Which excitation classes a density-matrix bound needs: tetrachloromethane (CCl₄), (8e, 8o)

The model geometry is Td, with these bond lengths in Å: each C–Cl 1.77. H is the Coulomb Hamiltonian of 8 electrons in the 8 natural orbitals of a ¹A₁ CASSCF/def2-SVP solution, with 33 inner orbitals (13 a₁, 4 a₂, 8 b₁, 8 b₂) kept full. This finite model is defined by its integrals in double precision, and its lower bounds say nothing about the continuum.

Orbitals (C2v labels; main atomic weights):
1 (a₁): σ(C–Cl); Cl 3p 49%, C 2s 47%
2 (a₁): σ(C–Cl); Cl 3p 59%, C 2p 40%
3 (b₁): σ(C–Cl1, C–Cl2); Cl1/Cl2 3p 59%, C 2p 40%
4 (b₂): σ(C–Cl3, C–Cl4); Cl3/Cl4 3p 59%, C 2p 40%
5 (a₁): σ*(C–Cl); Cl 3p 50%, C 2s 45%
6 (a₁): σ*(C–Cl); C 2p 48%, Cl 3p 39%
7 (b₁): σ*(C–Cl1, C–Cl2); C 2p 48%, Cl1/Cl2 3p 37%
8 (b₂): σ*(C–Cl3, C–Cl4); C 2p 48%, Cl3/Cl4 3p 37%

The determinant Φ with occupations |22220000⟩ lies at −1875.1980 hartree. E is H's lowest singlet eigenvalue, in millihartree (mEh) from there, and −E will be called the correlation energy. If operators are sorted by whether each index is filled or empty in Φ, which classes tighten the lower bound?

Energy bounds are rounded outwards (lower ones down, upper ones up). The gaps and percentages that follow come from the printed numbers.

⟨H⟩ is linear in the one- and two-electron density matrices (the moments), so its minimum under conditions that every state obeys is a lower bound, here certified in interval arithmetic. The minimizing moments are called the optimum. With annihilators a, occupations n = a†a and their total N, ⟨B†B⟩ ≥ 0 for any linear combination B of monomials aa (D), a†a† (Q) or a†a (G). For aaa (T1) or a†aa (T2), the three-electron terms cancel in ⟨B†B + BB†⟩ ≥ 0. The moments are spin-invariant, and obey the sum rules ⟨X(N − 8)⟩ = ⟨XS_z⟩ = 0 for X = 1 or a†a.

Full CI (492 ¹A₁ functions) gives a state Ψ with the leading weights |22220000⟩ 0.939, |11221100⟩ 0.0060, |12121010⟩ 0.0060, |12211001⟩ 0.0060, |21120110⟩ 0.0058, |21210101⟩ 0.0058 and occupations 1.973, 1.967, 1.967, 1.967, 0.034, 0.030, 0.030, 0.030. Ψ proves E ≤ −103.236 and is numerically exact, so a lower bound's gap to that is its own slack. DQG gives E ≥ −115.73 in 0.2 s, a gap of 12.494 mEh, or 12% of the correlation energy.

Write o for an annihilator on the filled orbitals 1, 2, 3 and 4, and v for one on the empty 5, 6, 7 and 8. The column Φ has ⟨B†B⟩, or ⟨B†B + BB†⟩, in Φ for a monomial B on distinct spin orbitals. Moments are uncertified. Barring one class of monomials from the B of DQG gives:
class | monomials | Φ | E ≥ without it | factor on the gap
oo (D) | C(8,2) = 28 | 1 | −118.59 | ×1.23
ov (D) | 8×8 = 64 | 0 | −116.22 | ×1.04
vv (D) | C(8,2) = 28 | 0 | −118.67 | ×1.24
o†o† (Q) | C(8,2) = 28 | 0 | −118.03 | ×1.18
o†v† (Q) | 8×8 = 64 | 0 | −115.86 | ×1.01
v†v† (Q) | C(8,2) = 28 | 1 | −117.88 | ×1.17
o†o (G) | 8×8 = 64 | 0 | −127.3 | ×1.93
o†v (G) | 8×8 = 64 | 0 | −677 | ×45.9
v†o (G) | 8×8 = 64 | 1 | −671 | ×45.4
v†v (G) | 8×8 = 64 | 0 | −135.7 | ×2.60

Without vv, the optimum violates D, for example on orbitals 1 [σ(C–Cl)], 7 [σ*(C–Cl1, C–Cl2)] and 8 [σ*(C–Cl3, C–Cl4)]. Take B₁ = a₁↓a₁↑, B₂ = a₇↓a₇↑ and B₃ = a₈↓a₈↑.
rounded mean of | Ψ | optimum
B₁†B₁ = n₁↑n₁↓ | 0.977 | 0.979
B₂†B₂ = n₇↑n₇↓ | 0.006 | 0.007
B₃†B₃ = n₈↑n₈↓ | 0.006 | 0.007
B₁†B₂ = a†₁↑a†₁↓a₇↓a₇↑ | −0.023 | −0.074
B₁†B₃ = a†₁↑a†₁↓a₈↓a₈↑ | −0.023 | −0.074
B₂†B₃ = a†₇↑a†₇↓a₈↓a₈↑ | 0.001 | −0.007
For B = B₁ + 5B₂ + 5B₃, the last column gives ⟨B†B⟩ = 0.979 + 25×0.007 + 25×0.007 − 10×0.074 − 10×0.074 − 50×0.007 = −0.501, against 0.867 in Ψ.

Without o†o†, the optimum violates Q, for example on orbitals 2 [σ(C–Cl)] and 6 [σ*(C–Cl)]. Take B₁ = a†₆↑a†₆↓ and B₂ = a†₂↑a†₂↓.
rounded mean of | Ψ | optimum
B₁†B₁ = (1−n₆↑)(1−n₆↓) = 1 − n₆↑ − n₆↓ + n₆↑n₆↓ | 0.975 | 0.975
B₂†B₂ = (1−n₂↑)(1−n₂↓) = 1 − n₂↑ − n₂↓ + n₂↑n₂↓ | 0.005 | −0.001
B₁†B₂ = a₆↓a₆↑a†₂↑a†₂↓ = a†₂↑a†₂↓a₆↓a₆↑ | −0.059 | −0.065
The last column's −0.001 for B₂ is already impossible, and the cross term makes it worse. For B = B₁ + 10B₂, ⟨B†B⟩ = 0.975 − 100×0.001 − 20×0.065 = −0.425, against 0.295 in Ψ.

Without o†v, the optimum violates G, for example on orbitals 1, 2 [σ(C–Cl)] and 5, 6 [σ*(C–Cl)]. Take B₁ = a†₅↓a₁↓, B₂ = a†₆↑a₂↑ and B₃ = a†₁↑a₅↑.
rounded mean of | Ψ | optimum
B₁†B₁ = n₁↓(1−n₅↓) = n₁↓ − n₁↓n₅↓ | 0.978 | 0.899
B₂†B₂ = n₂↑(1−n₆↑) = n₂↑ − n₂↑n₆↑ | 0.980 | 0.896
B₃†B₃ = (1−n₁↑)n₅↑ = n₅↑ − n₁↑n₅↑ | 0.009 | 0.101
B₁†B₂ = a†₁↓a₅↓a†₆↑a₂↑ = −a†₁↓a†₆↑a₅↓a₂↑ | −0.005 | 0.000
B₁†B₃ = a†₁↓a₅↓a†₁↑a₅↑ = a†₁↑a†₁↓a₅↓a₅↑ | −0.042 | −0.301
B₂†B₃ = a†₂↑a₆↑a†₁↑a₅↑ = a†₁↑a†₂↑a₆↑a₅↑ | 0.018 | 0.299
For B = B₁ − B₂ + 3B₃, the last column gives ⟨B†B⟩ = 0.899 + 0.896 + 9×0.101 − 2×0.000 − 6×0.301 − 6×0.299 = −0.896, against 1.689 in Ψ.

Now add one three-index class to DQG. An eigenvalue is the least value of a condition's mean square over B with coefficients of norm 1, here at the DQG optimum (– if above −10⁻⁵).
class | monomials | Φ | eigenvalue | E ≥ | gap closed
ooo (T1) | C(8,3) = 56 | 1 | – | −115.73 | 0%
oov (T1) | C(8,2)×8 = 224 | 0 | −0.0047 | −111.74 | 32%
ovv (T1) | 8×C(8,2) = 224 | 0 | −0.0059 | −111.20 | 36%
vvv (T1) | C(8,3) = 56 | 1 | – | −115.73 | 0%
o†oo (T2) | 8×C(8,2) = 224 | 0 | −0.0016 | −115.66 | 0.6%
o†ov (T2) | 8×8×8 = 512 | 0 | −0.0054 | −110.83 | 39%
o†vv (T2) | 8×C(8,2) = 224 | 1 | – | −115.73 | 0%
v†oo (T2) | 8×C(8,2) = 224 | 1 | – | −115.73 | 0%
v†ov (T2) | 8×8×8 = 512 | 0 | −0.0044 | −111.17 | 36%
v†vv (T2) | 8×C(8,2) = 224 | 0 | – | −115.73 | 0%

Within o†ov, the DQG optimum violates T2, for example on orbitals 1 [σ(C–Cl)], 3 [σ(C–Cl1, C–Cl2)], 4 [σ(C–Cl3, C–Cl4)], 5 [σ*(C–Cl)] and 8 [σ*(C–Cl3, C–Cl4)]. Take B₁ = a†₃↓a₅↑a₄↑ and B₂ = a†₃↓a₈↑a₁↑ (braces are anticommutators).
rounded mean of | Ψ | DQG
{B₁†, B₁} = (1−n₃↓)n₄↑n₅↑ + n₃↓(1−n₄↑)(1−n₅↑) = n₃↓ − n₃↓n₄↑ − n₃↓n₅↑ + n₄↑n₅↑ | 0.0158 | 0.0182
{B₂†, B₂} = n₁↑(1−n₃↓)n₈↑ + (1−n₁↑)n₃↓(1−n₈↑) | 0.0095 | 0.0026
{B₁†, B₂} = [(1−n₃↓) + n₃↓]a†₄↑a†₅↑a₈↑a₁↑ = a†₄↑a†₅↑a₈↑a₁↑ | 0.0093 | 0.0093
In the last column the cross term's size exceeds the Cauchy–Schwarz limit √(0.0182×0.0026) = 0.0069. For B = B₁ − 2B₂, ⟨B†B + BB†⟩ = 0.0182 + 4×0.0026 − 4×0.0093 = −0.0086, against 0.0166 in Ψ. Alone, this 2×2 block gives E ≥ −115.70, closing 0.2% of the gap.

Two classes in the same B also bring their cross terms. The best six of the 21 pairs within T1 or T2:
pair | their separate shares | E ≥ | gap closed
o†ov with v†oo | 39% and 0% | −107.76 | 64%
ovv with ooo | 36% and 0% | −108.18 | 60%
oov with vvv | 32% and 0% | −108.20 | 60%
o†vv with v†ov | 0% and 36% | −108.23 | 60%
o†ov with v†vv | 39% and 0% | −109.06 | 53%
o†oo with v†ov | 0.6% and 36% | −109.11 | 53%

Across o†ov and v†oo, the DQG optimum violates T2, for example on orbitals 1 [σ(C–Cl)], 3 [σ(C–Cl1, C–Cl2)], 5 [σ*(C–Cl)] and 7 [σ*(C–Cl1, C–Cl2)]. Take B₁ = a†₅↓a₃↑a₁↑, B₂ = a†₁↓a₅↑a₃↑, B₃ = a†₃↓a₅↑a₁↑ and B₄ = a†₃↓a₇↑a₃↑.
rounded mean of | Ψ | DQG
{B₁†, B₁} = n₁↑n₃↑(1−n₅↓) + (1−n₁↑)(1−n₃↑)n₅↓ = n₅↓ + n₁↑n₃↑ − n₁↑n₅↓ − n₃↑n₅↓ | 0.9622 | 0.9701
{B₂†, B₂} = (1−n₁↓)n₃↑n₅↑ + n₁↓(1−n₃↑)(1−n₅↑) | 0.0141 | 0.0080
{B₃†, B₃} = n₁↑(1−n₃↓)n₅↑ + (1−n₁↑)n₃↓(1−n₅↑) | 0.0054 | 0.0059
{B₄†, B₄} = n₃↑(1−n₃↓)n₇↑ + (1−n₃↑)n₃↓(1−n₇↑) | 0.0039 | 0.0035
{B₁†, B₂} = [n₃↑ + (1−n₃↑)]a†₁↑a†₁↓a₅↓a₅↑ = a†₁↑a†₁↓a₅↓a₅↑ | −0.0424 | 0.0036
{B₁†, B₃} = −[n₁↑ + (1−n₁↑)]a†₃↑a†₃↓a₅↓a₅↑ = −a†₃↑a†₃↓a₅↓a₅↑ | 0.0339 | 0.0431
{B₁†, B₄} = −[n₃↑ + (1−n₃↑)]a†₁↑a†₃↓a₇↑a₅↓ = −a†₁↑a†₃↓a₇↑a₅↓ | −0.0280 | −0.0379
{B₂†, B₃} = −[n₅↑ + (1−n₅↑)]a†₃↑a†₃↓a₁↓a₁↑ = −a†₃↑a†₃↓a₁↓a₁↑ | −0.0035 | −0.0051
{B₂†, B₄} = −[n₃↑ + (1−n₃↑)]a†₃↓a†₅↑a₇↑a₁↓ = −a†₃↓a†₅↑a₇↑a₁↓ | 0.0042 | 0.0042
{B₃†, B₄} = [(1−n₃↓) + n₃↓]a†₁↑a†₅↑a₇↑a₃↑ = a†₁↑a†₅↑a₇↑a₃↑ | −0.0019 | −0.0013
For B = B₁ − 7B₂ − 7B₃ + 8B₄, the last column gives ⟨B†B + BB†⟩ = 0.9701 + 49×0.0080 + 49×0.0059 + 64×0.0035 − 14×0.0036 − 14×0.0431 − 16×0.0379 − 98×0.0051 − 112×0.0042 + 112×0.0013 = −0.2096, against 1.2377 in Ψ. Alone, this 4×4 block gives E ≥ −115.66, closing 0.6% of the gap.

Across ovv and ooo, the DQG optimum violates T1, for example on orbitals 1 [σ(C–Cl)], 3 [σ(C–Cl1, C–Cl2)] and 7 [σ*(C–Cl1, C–Cl2)]. Take B₁ = a₃↑a₁↓a₁↑ and B₂ = a₇↓a₇↑a₃↑.
rounded mean of | Ψ | DQG
{B₁†, B₁} = n₁↑n₁↓n₃↑ + (1−n₁↑)(1−n₁↓)(1−n₃↑) = 1 − n₁↑ − n₁↓ − n₃↑ + n₁↑n₁↓ + n₁↑n₃↑ + n₁↓n₃↑ | 0.9641 | 0.9747
{B₂†, B₂} = n₃↑n₇↑n₇↓ + (1−n₃↑)(1−n₇↑)(1−n₇↓) | 0.0031 | 0.0017
{B₁†, B₂} = [n₃↑ + (1−n₃↑)]a†₁↑a†₁↓a₇↓a₇↑ = a†₁↑a†₁↓a₇↓a₇↑ | −0.0231 | −0.0632
In the last column the cross term's size exceeds the Cauchy–Schwarz limit √(0.9747×0.0017) = 0.0407. For B = B₁ + 11B₂, ⟨B†B + BB†⟩ = 0.9747 + 121×0.0017 − 22×0.0632 = −0.2100, against 0.8310 in Ψ. Alone, this 2×2 block gives E ≥ −115.67, closing 0.5% of the gap.

From the best pair, classes are added according to the eigenvalue that they expose at the last optimum.
added | eigenvalue | spin-adapted operators | E ≥ | gap over −E | DQG gap closed | seconds
o†ov, v†oo | −0.0096 | 280 | −107.76 | 4.4% | 64% | 0.2
v†ov | −0.0018 | 472 | −106.95 | 3.6% | 70% | 0.6
v†vv | −0.00094 | 560 | −104.653 | 1.4% | 89% | 0.7
o†oo | −0.00033 | 648 | −104.002 | 0.74% | 94% | 1.0
o†vv | −0.00017 | 736 | −103.664 | 0.41% | 97% | 1.2
ooo, oov, ovv, vvv | not calculated | 960 | −103.664 | 0.41% | 97% | 1.4

With 29% of the operators, o†ov and v†oo bring 66% of what all of T1 and T2 bring.